Free energy of a spin-1/2 Heisenberg cluster on a 3×3 grid with both diagonals

Quantum spins a, b, c, d, e, f, g, h, i of size 1/2 have H = ΣJ S·S′ = 3 (a·b + a·d + b·c + b·d + b·f + c·f + d·g + d·h + f·h + f·i + g·h + h·i) + a·e + b·e + c·e + d·e + e·f + e·g + e·h + e·i. With ħ and Boltzmann's constant 1, bound F = −T ln Z at T = 3.

Bounds are rounded outwards (lower ones down, upper ones up), and the gaps between them come from the printed numbers.

There are 2⁹ = 512 states. With X = S(S + 1) = 3/4, the means mₙ of Hⁿ over them are m₁ = 0, m₂ = ΣJ²XX′/3 = (12×9×(3/4)² + 8×(3/4)²)/3 = 87/4 and, with 16 triangles, m₃ = (2/3)ΣΠ(JX) − ΣJ³XX′/6 = (2/3)(4×729/64 + 12×81/64) − (747/4)/6 = 75/8. Exact integer traces give the next ones as 9171/8, 63195/32, 10743243/128, 38222919/128.

Adding angular momenta, 3 (a·b + a·d + b·d) ≥ −9/4, e·(a + b + c + d + f + g + h + i) ≥ −5/2, 3 (b·c + b·f + c·f) ≥ −9/4, 3 (d·g + d·h + g·h) ≥ −9/4 and 3 (f·h + f·i + h·i) ≥ −9/4, so H ≥ −23/2. Parallel spins give the ceiling 11.

Z/512 is the mean over the spectrum of φ(x) = exp(−(1/3)x), whose derivatives alternate in sign. A Gauss, Radau or Lobatto rule replaces the spectrum by a few weighted nodes with the same first K moments. It fixes none, one or both of those two ends as nodes, and the others are the roots of an orthogonal polynomial. By Hermite's remainder it overestimates Z if it has a node at −23/2, and otherwise underestimates it.
K = 2: Radau gives (87/616) φ(−23/2) + (529/616) φ(87/46) ≈ 6.5273 + 0.4572, so F ≥ −24.547.
   Radau gives (484/571) φ(−87/44) + (87/571) φ(11) ≈ 1.6385 + 0.0039, so F ≤ −20.203.
K = 3: Lobatto gives 0.07714 φ(−23/2) + 0.8277 φ(−81/419) + 0.09519 φ(11) ≈ 3.565 + 0.883 + 0.002, so F ≥ −23.194.
   Gauss, from the roots of 116x² − 50x − 2523, gives 0.5231 φ(−4.453) + 0.4769 φ(4.884) ≈ 2.308 + 0.094, so F ≤ −21.343.
K = 4: Radau, from the roots of 53572x² − 187286x − 854649, gives 0.0370397 φ(−23/2) + 0.62567 φ(−2.6119) + 0.3373 φ(6.108) ≈ 1.7118 + 1.4944 + 0.0440, so F ≥ −22.252.
   Radau, from the roots of 43852x² + 138154x − 643239, gives 0.3610 φ(−5.716) + 0.5888 φ(2.566) + 0.05023 φ(11) ≈ 2.427 + 0.250 + 0.001, so F ≤ −21.670.
K = 5: Lobatto, from the roots of x² + 0.6594x − 15.15, gives 0.01984 φ(−23/2) + 0.4567 φ(−4.236) + 0.4843 φ(3.577) + 0.03915 φ(11) ≈ 0.917 + 1.874 + 0.147 + 0.001, so F ≥ −21.950.
   Gauss, from the roots of x³ − 1.9078x² − 51.885x + 32.119, gives 0.2517 φ(−6.638) + 0.5825 φ(0.6097) + 0.1658 φ(7.936) ≈ 2.301 + 0.475 + 0.012, so F ≤ −21.790.
K = 6: Radau, from the roots of x³ − 5.0713x² − 40.825x + 82.588, gives 0.01119 φ(−23/2) + 0.3396 φ(−5.377) + 0.5326 φ(1.770) + 0.1166 φ(8.679) ≈ 0.517 + 2.039 + 0.295 + 0.006, so F ≥ −21.865.
   Radau, from the roots of x³ + 3.3695x² − 35.259x − 45.291, gives 0.1765 φ(−7.335) + 0.4913 φ(−1.196) + 0.3036 φ(5.162) + 0.02862 φ(11) ≈ 2.035 + 0.732 + 0.054 + 0.001, so F ≤ −21.827.

Twenty traces took 0.2 s. Gaps are relative to −T ln 512 − F, which is 3.12 at the last row's midpoint, and K = 11 is skipped.
K | F ≥ | F ≤ | gap
6 | −21.865 | −21.827 | 1.2%
7 | −21.8410 | −21.8339 | 0.23%
8 | −21.8373 | −21.8359 | 0.045%
9 | −21.83637 | −21.83616 | 0.0067%
10 | −21.836269 | −21.836235 | 0.0011%
12 | −21.83624344 | −21.83624291 | 1.7×10⁻⁵%
For the lower bound at K = 6, the bond-by-bond floor −33 gives −22.622, and the floor −9.13 from a certified diagonalization gives −21.849.

The susceptibility has χT = tr M²e^(−H/T)/Z, with M = ΣSᶻ. The same rules bound that trace, on the spectrum weighted by M², and it is divided by the opposite bound on Z. The mean of M² over all states is ΣX/3 = 9/4, that of M²H is (2/9)ΣJXX′ = 11/2, and higher powers of H give 1019/16, 12125/32, 139807/32, 4547339/128. With K = 12:
T | F ≥ | F ≤ | χT ≥ | χT ≤
12 | −75.749 | −75.748 | 1.842 | 1.843
6 | −39.150 | −39.149 | 1.529 | 1.530
3 | −21.837 | −21.836 | 1.124 | 1.125
3/2 | −14.280 | −14.279 | 0.756 | 0.758
3/4 | −11.26 | −11.20 | 0.44 | 0.54